A waveguide of width 3 with three bulges

x | 0 | 2 | 3 | 9 | 11 | 12 | 14 | 20 | 23 | 25
ceiling | 3 | 5 | 4 | 6 | 3 | 1 | 4 | 3 | 1 | 3
floor | 0 | 0 | 0 | 0 | 0 | 0 | 0 | 0 | 0 | 0

Two hard walls run straight between these heights, and level beyond them. Bound the eigenvalues λₙ of −∇² below the continuum.

Bounds are rounded outwards (lower ones down, upper ones up), and all levels with the potential V are rounded down. Gaps and percentages come from the printed numbers, and those over 300% keep two significant digits.

The continuum's edge is π²/9 = 1.096623. A cross-section of width w costs at least V = π²/w², so the lowest level of −f″ + Vf is a lower bound. Trial states f(x) times the local transverse ground state instead see W = V + (π²(a² + ab + b²)/3 + (a − b)²/4)/w², where a and b are the floor's and ceiling's slopes. So every level of −f″ + Wf is an upper bound (Born–Huang).

x | w | a, b | Ww²
0 to 2 | 3 to 5 | 0, 1 | 4π²/3 + 1/4 = 13.41
2 to 3 | 5 to 4 | 0, −1 | 4π²/3 + 1/4 = 13.41
3 to 9 | 4 to 6 | 0, 1/3 | 28π²/27 + 1/36 = 10.26
9 to 11 | 6 to 3 | 0, −3/2 | 7π²/4 + 9/16 = 17.83
11 to 12 | 3 to 1 | 0, −2 | 7π²/3 + 1 = 24.03
12 to 14 | 1 to 4 | 0, 3/2 | 7π²/4 + 9/16 = 17.83
14 to 20 | 4 to 3 | 0, −1/6 | 109π²/108 + 1/144 = 9.968
20 to 23 | 3 to 1 | 0, −2/3 | 31π²/27 + 1/9 = 11.44
23 to 25 | 1 to 3 | 0, 1 | 4π²/3 + 1/4 = 13.41

At the energy edge − κ², the solution that decays on the left starts with f′/f = κ. By Sturm, a level lies lower exactly if f has a node or ends with f′/f < −κ. In unit steps, integrate with each step's least V at κ = 0.82, and with its largest W at κ = 0.72. The integration carries unrounded values.

to x | w there | least V | f′/f | largest W | f′/f
1 | 4 | 0.617 | 0.565 | 1.490 | 0.916
2 | 5 | 0.395 | 0.341 | 0.838 | 0.627
3 | 4 | 0.395 | 0.231 | 0.838 | 0.549
4 | 13/3 | 0.526 | 0.269 | 0.641 | 0.397
5 | 14/3 | 0.453 | 0.235 | 0.547 | 0.261
6 | 5 | 0.395 | 0.166 | 0.471 | 0.118
7 | 16/3 | 0.347 | 0.074 | 0.411 | −0.053
8 | 17/3 | 0.307 | −0.044 | 0.361 | −0.306
9 | 6 | 0.274 | −0.212 | 0.320 | −0.886
10 | 9/2 | 0.274 | −0.476 | 0.881 | −3.145
11 | 3 | 0.487 | −0.777 | 1.982 | node
12 | 1 | 1.097 | −0.622 | 24.029 | –
13 | 5/2 | 1.579 | 0.421 | 17.834 | –
14 | 4 | 0.617 | 0.431 | 2.853 | –
15 | 23/6 | 0.617 | 0.436 | 0.678 | –
16 | 11/3 | 0.672 | 0.474 | 0.741 | –
17 | 7/2 | 0.734 | 0.528 | 0.814 | –
18 | 10/3 | 0.806 | 0.590 | 0.897 | –
19 | 19/6 | 0.888 | 0.657 | 0.994 | –
20 | 3 | 0.984 | 0.727 | 1.108 | –
21 | 7/3 | 1.097 | 0.801 | 2.102 | –
22 | 5/3 | 1.813 | 1.137 | 4.119 | –
23 | 1 | 3.553 | 1.747 | 11.443 | –
24 | 2 | 2.467 | 1.446 | 13.409 | –
25 | 3 | 1.097 | 0.913 | 3.352 | –

The first ends above −0.82 with no node, so no level is below 0.4242. The second has a node, so λ₁ ≤ 0.5783. These and finer steps give these levels, where with V only the first is a bound:

step | levels with V | with W
1 | 0.4257, 0.6215, 0.8274, 0.8959 | 0.5678, 0.9315, 1.0239
1/4 | 0.4574, 0.6820, 0.8898, 0.9657 | 0.5298, 0.8474, 0.9674
1/32 | 0.4672, 0.7011, 0.9056, 0.9882 | 0.5199, 0.8253, 0.9534

Cutting off a lead 1.5 widths down with a Robin wall of coefficient κ leaves a tail that costs at least its threshold minus κ². So λₙ is at least the smaller of that and the cut region's n-th level, which finite elements bound by Lehmann–Goerisch. The same functions, with tails that decay at the rate κ, give upper bounds. Binding is the edge minus the upper bound.

n | κ | lower | upper | binding/edge | gap/binding
1 | 0.7713 | 0.501584 | 0.501585 | 54.3% | 0.00017%
2 | 0.5774 | 0.763146 | 0.763149 | 30.4% | 0.00090%
3 | 0.3934 | 0.941767 | 0.941769 | 14.1% | 0.0013%
4 | 0.162 | 1.07033 | 1.07035 | 2.40% | 0.076%

Neumann cuts at x = 0 and 25 leave level 5 at or above 1.400, so exactly four levels lie below the edge. Of the binding energies of the first four, in steps of 1/32, V gives 106%, 119%, 123% and 410%, and W gives 97%, 81%, 92% and nothing.